Ground-state bootstrap of two planar rotors with cosine coupling

The angles φⱼ have period 2π, and nⱼ = −i ∂/∂φⱼ has no cut-off. H = n₁² + n₂² + V, with
  V = −4 cos 2φ₁ − 2 cos(φ₁ − φ₂) + cos 2φ₂.
Bound the ground energy E₀ on both sides.

Bounds are rounded outwards (lower ones down, upper ones up). Gaps and growth factors come from the printed numbers.

The ground state is invariant under (φ₁, φ₂) → (−φ₁, −φ₂) and (φ₁, φ₂) → (φ₁ + π, φ₂ + π). For an angle θ, write i[H, θ] = 2κm with [θ, m] = i, and V′ = i[m, V]. The stationarity of m sin tθ is the recursion 2κt⟨m cos tθ m⟩ = ⟨V′ sin tθ⟩ − ½κt³⟨cos tθ⟩. For instance, at t = 1:
  θ = 2φ₁: κ = 4, m = 0.5n₁, V′ = 4 sin 2φ₁ + sin(φ₁ − φ₂)
    ⟨m cos θ m⟩ = (4 − 4⟨cos 2φ₁⟩ + ⟨cos(φ₁ + φ₂)⟩ − 4⟨cos 4φ₁⟩ − ⟨cos(3φ₁ − φ₂)⟩)/16
  θ = φ₁ − φ₂: κ = 2, m = 0.5n₁ − 0.5n₂, V′ = 4 sin 2φ₁ + 2 sin(φ₁ − φ₂) + sin 2φ₂
    ⟨m cos θ m⟩ = 0.25 + 0.375⟨cos(φ₁ + φ₂)⟩ − 0.25⟨cos(φ₁ − φ₂)⟩ − 0.5⟨cos(3φ₁ − φ₂)⟩ − 0.25⟨cos(2φ₁ − 2φ₂)⟩ + 0.125⟨cos(φ₁ − 3φ₂)⟩
  θ = 2φ₂: κ = 4, m = 0.5n₂, V′ = −sin(φ₁ − φ₂) − sin 2φ₂
    ⟨m cos θ m⟩ = (−1 + ⟨cos(φ₁ + φ₂)⟩ − 4⟨cos 2φ₂⟩ − ⟨cos(φ₁ − 3φ₂)⟩ + ⟨cos 4φ₂⟩)/16

For a real periodic F, H is the local energy ε = (H exp F)/exp F plus a positive form in the operators ∂ⱼ − ∂ⱼF. Take
  F = 0.54 cos 2φ₁ + 0.33 cos(φ₁ − φ₂) − 0.13 cos 2φ₂
  ∂₁F = −1.08 sin 2φ₁ − 0.33 sin(φ₁ − φ₂)
  ∂₂F = 0.33 sin(φ₁ − φ₂) + 0.26 sin 2φ₂
  ε = −0.7259 − 1.84 cos 2φ₁ − 0.2706 cos(φ₁ + φ₂) − 1.34 cos(φ₁ − φ₂) + 0.48 cos 2φ₂ + 0.5832 cos 4φ₁ + 0.3564 cos(3φ₁ − φ₂) + 0.1089 cos(2φ₁ − 2φ₂) − 0.0858 cos(φ₁ − 3φ₂) + 0.0338 cos 4φ₂
A sum of squares proves ε ≥ −2.98, so E₀ ≥ −2.98. With more harmonics,
  F = 0.65 cos 2φ₁ + 0.11 cos(φ₁ + φ₂) + 0.52 cos(φ₁ − φ₂) − 0.18 cos 2φ₂ − 0.02 cos 4φ₁ − 0.03 cos(3φ₁ − φ₂)
  ε = −1.2 − 1.2336 cos 2φ₁ − 0.276 cos(φ₁ + φ₂) − 0.9464 cos(φ₁ − φ₂) + 0.28 cos 2φ₂ + 0.5184 cos 4φ₁ + 0.1738 cos(3φ₁ + φ₂) + 0.3848 cos(3φ₁ − φ₂) + 0.0121 cos(2φ₁ + 2φ₂) + 0.277 cos(2φ₁ − 2φ₂) − 0.0396 cos(φ₁ + 3φ₂) − 0.1872 cos(φ₁ − 3φ₂) + 0.0648 cos 4φ₂ − 0.104 cos 6φ₁ − 0.0088 cos(5φ₁ + φ₂) − 0.1586 cos(5φ₁ − φ₂) − 0.0624 cos(4φ₁ − 2φ₂) + 0.0108 cos(3φ₁ − 3φ₂) + 0.0032 cos 8φ₁ + 0.0072 cos(7φ₁ − φ₂) + 0.0045 cos(6φ₁ − 2φ₂)
Now ε ≥ −2.64, so E₀ ≥ −2.64.

At level L, an operator O combines products of up to L of V's exponentials, and of up to L − 1 with one nⱼ. Every state has ⟨O†O⟩ ≥ 0, and the ground state is stationary and has ⟨O†[H, O]⟩ ≥ 0 too. The least and greatest ⟨H⟩ that they allow bound E₀, by exactly checked semidefinite duals. The gap is from the lower bound to the best trial energy, relative to the energy gained from V, −E₀ ≈ 2.29.

L | operators | lower, from ⟨O†O⟩ alone | lower | upper | gap | seconds
1 | 9 | −2.77 | −2.64 | none | 0.15 | 0.05
2 | 35 | −2.346 | −2.3029 | −0.93 | 0.0041 | 0.3
3 | 85 | −2.3023 | −2.293456 | −1.95 | 7.9×10⁻⁶ | 6

Trial states give E₀ ≤ −2.19 (a product state) and E₀ ≤ −2.293438 (all |nⱼ| ≤ 15). With constraints left out at level 2:

restriction | lower | distance from the best trial energy grows by
no exponential multiplies an nⱼ | −2.384 | ×9.6
⟨O†[H, O]⟩ ≥ 0 only at level 1, stationarity kept | −2.341 | ×5.0
no product of two exponentials | −2.368 | ×7.9
no new operator uses 2φ₁ | −2.44 | ×15
no new operator uses 2φ₂ | −2.322 | ×3.0

The constraints bound other means too. The last two columns are uncertified.

mean of | certified at level 2, with ⟨H⟩ ≤ the trial energy | an optimum of ⟨O†O⟩ ≥ 0 at level 1 | product state
cos(φ₁ − φ₂) | [0.537, 0.579] | 0.57 | 0.52
cos 2φ₁ | [0.606, 0.648] | 0.65 | 0.66
cos 2φ₂ | [−0.016, 0.026] | −0.024 | 0.049
n₁² | [1.00, 1.16] | 0.80 | 1.18
n₁n₂ | [−0.138, −0.093] | −0.095 | 0 within 10⁻⁴
n₂² | [0.224, 0.283] | 0.20 | 0.25

Second-order perturbation theory gives −3.125, which is provably too low. The harmonic approximation min V + ½Σω, with min V ≈ −5.590 and ω ≈ 2.55, 5.81, gives −1.41, which is provably too high.